Free energy of the Ising antiferromagnet in a field on the square lattice

The infinite square lattice has a site at each integer (x,y). Bonds join sites that differ by (1,0) or (0,1). Each site has a spin + or −, and δᵢⱼ is 1 for equal spins and 0 otherwise, while uᵢ is 1 for + and 0 for −. The Boltzmann weight has a factor (1/3)^δᵢⱼ for each bond and 4^uᵢ for each site. Up to a shift of the energy's zero, that is H = −ΣJσᵢσⱼ − hΣσᵢ with βJ = −0.549 and βh = 0.693. Bound κ = lim Z^(1/N), where Z sums these weights on a rectangle of N sites with free boundaries. The free energy per site is −kT ln κ.

Bounds are rounded outwards (lower ones down, upper ones up). Gaps and percentages come from the printed numbers.

Let λₙ and μₙ be the growth factors of Z per row on an open strip and on a cylinder, with rows of n sites. Building Z column by column instead uses a matrix S that is symmetric, because the weights are mirror symmetric. Rayleigh's principle for S, with half of a strip as trial vector, gives κ^(n−m) ≥ λₙ/λₘ for odd m < n, and tr Sⁿ gives κⁿ ≤ μₙ for even n (Calkin–Wilf).

Each growth factor is the top eigenvalue of a transfer matrix T. Rows equivalent under spatial symmetry form one class. Entry (i, j) sums the weights of all rows of class j that can follow one of class i.

Strip of 1, on +, −: 3T = [4 3; 12 1], so λ₁ = (5 + 3√17)/6 ≈ 2.8949.
Strip of 2, on ++, +−, −−: 27T = [16 72 9; 48 120 3; 144 72 1] maps (12, 20, 21) to (1821, 3039, 3189), so 1821/12 ≤ 27λ₂ ≤ 3039/20. Numerically, λ₂ ≈ 5.6263.
Cylinder of 2, joined both ways round, on ++, +−, −−: 81T = [16 216 9; 48 360 3; 144 216 1] maps (13, 22, 17) to (5113, 8595, 6641), so 6641/17 ≤ 81μ₂ ≤ 5113/13. Numerically, μ₂ ≈ 4.8256.
Strip of 3, on +++, ++−, +−+, +−−, −+−, −−−: 243T = [64 288 432 216 324 27; 192 480 1296 360 108 9; 192 864 144 72 972 9; 576 1440 432 120 324 3; 576 288 3888 216 36 3; 1728 864 1296 72 108 1] maps (16, 25, 29, 28, 50, 34) to (43918, 68442, 79770, 77406, 137118, 94282), so 68442/25 ≤ 243λ₃ ≤ 94282/34. Numerically, λ₃ ≈ 11.302.
Cylinder of 3, on +++, ++−, +−−, −−−: 729T = [64 1296 972 27; 192 2736 1188 9; 576 4752 684 3; 1728 3888 324 1] maps (12, 20, 27, 24) to (53580, 89316, 120492, 107268), so 120492/27 ≤ 729μ₃ ≤ 107268/24. Numerically, μ₃ ≈ 6.1246.
Cylinder of 4, on ++++, +++−, ++−−, +−+−, +−−−, −−−−: 6561T = [256 6912 5184 23328 3888 81; 768 16128 8640 38880 3888 27; 2304 34560 14400 23328 2160 9; 2304 34560 5184 106272 2160 9; 6912 62208 8640 38880 1008 3; 20736 62208 5184 23328 432 1] maps (13, 22, 19, 53, 30, 24) to (1608856, 2706888, 2365272, 6586200, 3713544, 2986008), so 2706888/22 ≤ 6561μ₄ ≤ 2365272/19. Numerically, μ₄ ≈ 18.916.

Each eigenvalue lies between a Rayleigh quotient and the largest ratio (Tv)ᵢ/vᵢ of a positive vector (Collatz–Wielandt), and what follows uses those enclosures unrounded, or the exact values. The table skips some odd n, takes the best m, and gives the least gap so far in ln κ over the estimated entropy, Δ ≈ 0.16 per site.
n | m | κ ≥ | κ ≤ | gap/Δ | time
2 | 1 | 1.9435 | 2.1968 | 77% | <0.01 s
3 | 1 | 1.9758 | – | 66% | <0.01 s
4 | 3 | 2.0228 | 2.0855 | 19% | <0.01 s
5 | 3 | 2.0283 | – | 17% | <0.01 s
6 | 5 | 2.0405 | 2.0698 | 8.9% | <0.01 s
8 | 7 | 2.0492 | 2.0656 | 5.0% | <0.01 s
10 | 9 | 2.0544 | 2.0641 | 2.9% | <0.01 s
12 | 11 | 2.0576 | 2.0635 | 1.8% | 0.03 s
14 | 13 | 2.0597 | 2.0632 | 1.1% | 0.1 s
16 | 15 | 2.0610 | 2.0631 | 0.64% | 0.6 s

Parity matters here: μ₃^(1/3) = 1.830 is below κ.

Altogether 0.7231 ≤ ln κ ≤ 0.7243. Averaging each interaction independently, like Pauling, gives κ ≈ 5 × (41/75)² = 1.4942, whose logarithm lies 201% of Δ below the lower bound.